Adsorbed layer on the rectangular lattice, with a hard core, V₇ and V₇′

The infinite rectangular lattice consists of the integer points (x, y), with metric R² = x² + 2y². Each site has an occupation n = 0 or 1, and H = Σ V nᵢnⱼ, counting each pair once, with couplings labelled by symmetry class. No two particles may form a pair of class 1, 2, 3, 4, 5 or 6. The particles model adatoms on the hollow sites of an fcc(110) face, ignoring any lower symmetry of the substrate.

class | R² | example | pairs per site
1 | 1 | (0,0) to (1,0) | 1
2 | 2 | (0,0) to (0,1) | 1
3 | 3 | (0,0) to (1,1) | 2
4 | 4 | (0,0) to (2,0) | 1
5 | 6 | (0,0) to (2,1) | 2
6 | 8 | (0,0) to (0,2) | 1
7 | 9 | (0,0) to (1,2) | 2
7′ | 9 | (0,0) to (3,0) | 1

Bound the least energy per site E₀ at each coverage θ from 0 to close packing, for (V₇, V₇′) = (1, 1), (−3, 1), (4, −1) and (3, −1).

With spatial averages θ = ⟨n⟩ and P = ⟨nᵢnⱼ⟩, the energy per site is E = 2V₇P₇ + V₇′P₇′. An inequality that holds in every state of a small cluster can be averaged over all the cluster's symmetry images. That makes it a linear constraint on these moments in any configuration, periodic or not. Below, a, b, c, … are the values on a cluster's sites, in order, and brackets give the classes of their pairs. Coexisting domains of two structures attain the chord between their points (θ, E). Kanamori's method proves a chord to be E₀ by writing E minus the chord as a sum of nonnegative terms.

For (1, 1), E = 2P₇ + P₇′. A search of periodic cells suggests these structures, with moments (θ, P₇, P₇′):
I: the empty lattice; (0, 0, 0); E = 0
II: particles only at (0,0), with periods (2,2), (2,−2) (8-site cell); (1/8, 0, 0); E = 0
III: particles only where 2x − y ≡ 0 mod 6 (6-site cell); (1/6, 1/12, 1/6); E = 1/3

Chord I–II is exact, as E = 2P₇ + P₇′ ≥ 0.
On the 8-site cluster a (0,−1), b (1,−1), c (−1,0), d (0,0), e (1,0), f (2,0), g (0,1), k (1,1) [ab, ac, ad, ae, af, ag, bc, bd, be, bf, bk, cd, ce, cg, ck, de, df, dg, dk, ef, eg, ek, fg, fk, gk excluded; ak, bg in class 7; cf in 7′], the integer N = a+b+c+d+e+f+g+k has ⟨N⟩ = 8θ and ⟨N²⟩ = 8θ + 4P₇ + 2P₇′, so (N−1)(N−2) ≥ 0 gives L₁ = 1 − 8θ + 2P₇ + P₇′ ≥ 0.
Chord II–III is exact, as E − (8θ − 1) = L₁ ≥ 0.
On (0,0), (3,0) [in class 7′], L₂ = ⟨a(1−b)⟩ = θ − P₇′ ≥ 0.
On the triangle a (0,0), b (2,0), c (1,2) [ab excluded; ac, bc in 7], (a+b−c)(a+b−c−1) ≥ 0 gives L₃ = θ − 2P₇ ≥ 0.
Also 1/6 − θ = (1/6)L₁ + (1/6)L₂ + (1/6)L₃, so III is close-packed.

So at chemical potential μ the ground state has θ = 1/8 for 0 < μ < 8. A linear program at fixed θ also bounds E₀, starting from the range that the one-site moment leaves each term alone (Fréchet's inequalities). The table gives its bound at the θ of II and III as larger clusters are admitted, and the worst gap there, relative to |E| = 1/3 of III.

θ | 1/8 | 1/6 | gap
each term alone (Fréchet) | 0 | 0 | 100%
plus L on ≤ 3 sites | 0 | 0 | 100%
plus L on ≤ 8 sites | 0 | 1/3 | 0

For (−3, 1), E = −6P₇ + P₇′. The candidates are:
I: θ = 0, E = 0
IV: particles only where 2x − y ≡ 0 mod 7 (7-site cell); (1/7, 1/14, 0); E = −3/7
III: θ = 1/6, E = −1/3

Chord I–IV is exact, as E + 3θ = 3L₃ + P₇′ ≥ 0.
Chord IV–III is exact, as E − (4θ − 1) = L₁ + 4L₃ ≥ 0.
So θ = 1/7 for −3 < μ < 4. At θ = 1/7 the linear program's bound, with Fréchet's inequalities always kept, drops from −3/7 to −6/7 without L₃. No other single L matters there.

For (4, −1), E = 8P₇ − P₇′. The candidates are:
I: θ = 0, E = 0
V: particles only at (0,0), with periods (3,0), (0,3) (9-site cell); (1/9, 0, 1/9); E = −1/9
II: θ = 1/8, E = 0
III: θ = 1/6, E = 1/2

Chord I–V is exact, as E + θ = L₂ + 8P₇ ≥ 0.
On a (−1,0), b (0,0), c (1,0), d (2,0), e (−1,1), f (0,1), g (1,1), k (2,1), l (0,2), m (1,2), o (2,2), add these lines, whose means follow the arrows:
  d − (b + c + e + f + g + k + l + m + o) → −8θ
  2al + bm + cl + co + dm → 6P₇
  ek − 2ad → −P₇′
  eo − de → 0, in a further class 8, with R² = 11
  bo − dl → 0, in a further class 9, with R² = 12
Over 28 allowed states the least sum is −1, so L₄ = 1 − 8θ + 6P₇ − P₇′ ≥ 0.
Chord V–II is exact, as E − (8θ − 1) = L₄ + 2P₇ ≥ 0.
Chord II–III is exact, as E − (12θ − 3/2) = (1/4)L₁ + (5/4)L₄ ≥ 0.
So θ = 1/9 for −1 < μ < 8 and θ = 1/8 for 8 < μ < 12. At θ = 1/6 the linear program's bound drops from 1/2 to 4/9 without L₁. No other single L matters there.

For (3, −1), E = 6P₇ − P₇′. The candidates are:
I: θ = 0, E = 0
V: θ = 1/9, E = −1/9
III: θ = 1/6, E = 1/3

Chord I–V is exact, as E + θ = L₂ + 6P₇ ≥ 0.
Chord V–III is exact, as E − (8θ − 1) = L₄ ≥ 0.
So θ = 1/9 for −1 < μ < 8.

The searches whose results were kept took 0.09 s, with candidate clusters and inequalities already listed.